Six pairs in 20 evenly spaced levels, with constant pairing

A grain has 20 twofold levels at ε₁, …, ε₂₀ = 0, 1, …, 19. With b_i† creating a pair in level i and n_i = b_i†b_i = 0 or 1, H = Σ 2ε_i n_i − Σ G_ij b_i†b_j, where G_ij = 0.3 for all i and j. Bound the lowest energy E of 12 electrons that are all paired (38,760 states).

Bounds are rounded outwards (lower ones down, upper ones up). Gaps come from the printed numbers.

The best single filling of six levels gives E ≤ 30 − 1.8 = 28.2. Second-order perturbation theory lowers that by 0.3²/2 + 0.3²/4 + 0.3²/4 + 0.3²/6 + … (84 terms) ≈ 0.528, to 27.672, which the bounds below show to be over E. ⟨H⟩ is linear in the positive matrix P_ij = ⟨b_i†b_j⟩ of trace 6, and a single pair's energies are ≥ −0.58, 1.57, 3.62, 5.64, …, so E ≥ 6·(−0.58) = −3.48. Yang's cap of 6·15/20 = 9/2 on P's eigenvalues gives E ≥ (9/2)·(−0.58) + (3/2)·1.57 ≥ −0.26.

Projected BCS gives E ≤ 27.302 and diagonalization gives E ≤ 27.240, a gain of 0.96 on the single filling, and gaps are shares of that. Minimizing ⟨H⟩ under more and more conditions that every state obeys (⪰ 0 marks a Gram matrix) gives lower bounds:
(1) P ⪰ 0, ⟨n_i⟩ ≤ 1 and Σ⟨n_i⟩ = 6 (210 moments, 90 ms): E ≥ 14.382, gap 1339%. This optimum has |P(1,2)| = 1.00, above √((1 − ⟨n₁⟩)(1 − ⟨n₂⟩)) = √((1 − 1.00)(1 − 1.00)), which (2) forbids.
(2) Holes, ⟨b_i b_j†⟩ ⪰ 0 (210 moments, 90 ms): E ≥ 27.150, gap 9.4%.
(3) Positive density matrices for all 190 sets of two levels (400 moments, 0.5 s): E ≥ 27.150, no gain to these digits.
(4) ⟨n_i n_j⟩ ⪰ 0 and Σ_j ⟨n_i n_j⟩ = 6⟨n_i⟩ (400 moments, 0.7 s): E ≥ 27.199, gap 4.3%.
(5) The 40 matrices ⟨m b_i†b_j + (1 − m) b_j b_i†⟩ ⪰ 0, with m = n_k or 1 − n_k and i, j ≠ k (400 moments, 1 s): E ≥ 27.199, no gain to these digits.
At (5), dropping (2) gives 27.188, (3) gives 27.150 and (4) gives 27.165.

Some of the moments at some of these optima (uncertified), beside the trial states':
optimum | (1) | (2) | (4) | projected BCS | diagonalization
⟨n₁⟩ | 1.00 | 0.99 | 0.99 | 0.99 | 0.99
⟨n₃⟩ | 1.00 | 0.98 | 0.98 | 0.98 | 0.98
⟨n₄⟩ | 1.00 | 0.96 | 0.97 | 0.98 | 0.97
⟨n₅⟩ | 1.00 | 0.92 | 0.95 | 0.96 | 0.95
⟨n₆⟩ | 0.46 | 0.84 | 0.87 | 0.91 | 0.88
⟨n₇⟩ | 0.19 | 0.17 | 0.12 | 0.09 | 0.11
⟨n₈⟩ | 0.10 | 0.06 | 0.05 | 0.04 | 0.04
⟨n₉⟩ | 0.06 | 0.03 | 0.02 | 0.02 | 0.02
⟨n₁₀⟩ | 0.04 | 0.02 | 0.02 | 0.01 | 0.01
⟨n₂₀⟩ | 0.01 | 0.002 | 0.002 | 0.001 | 0.001
P(6,1) | 0.68 | 0.04 | 0.03 | 0.03 | 0.03
P(6,5) | 0.68 | 0.11 | 0.07 | 0.06 | 0.07
P(6,7) | 0.29 | 0.32 | 0.28 | 0.19 | 0.24
P(6,8) | 0.22 | 0.17 | 0.15 | 0.13 | 0.14
P(6,20) | 0.05 | 0.02 | 0.02 | 0.02 | 0.02
P's top eigenvalue | 6.00 | 1.44 | 1.32 | 1.26 | 1.29

So E is 27.199 to 27.240, with the lower bound from step (4), whose own certificate isn't printed. Other sectors are bounded by separate runs of step (5) and of the trial states. With levels 6 and 7 blocked by single electrons (energy 5 + 6) and five pairs in the rest, the total is 29.053 to 29.058. Breaking that pair changes the energy by 1.813 to 1.859, against 1 without interaction. With levels 5 and 7 blocked by single electrons (energy 4 + 6) and five pairs in the rest, the total is 30.006 to 30.013. Breaking that pair changes the energy by 2.766 to 2.814, against 2 without interaction.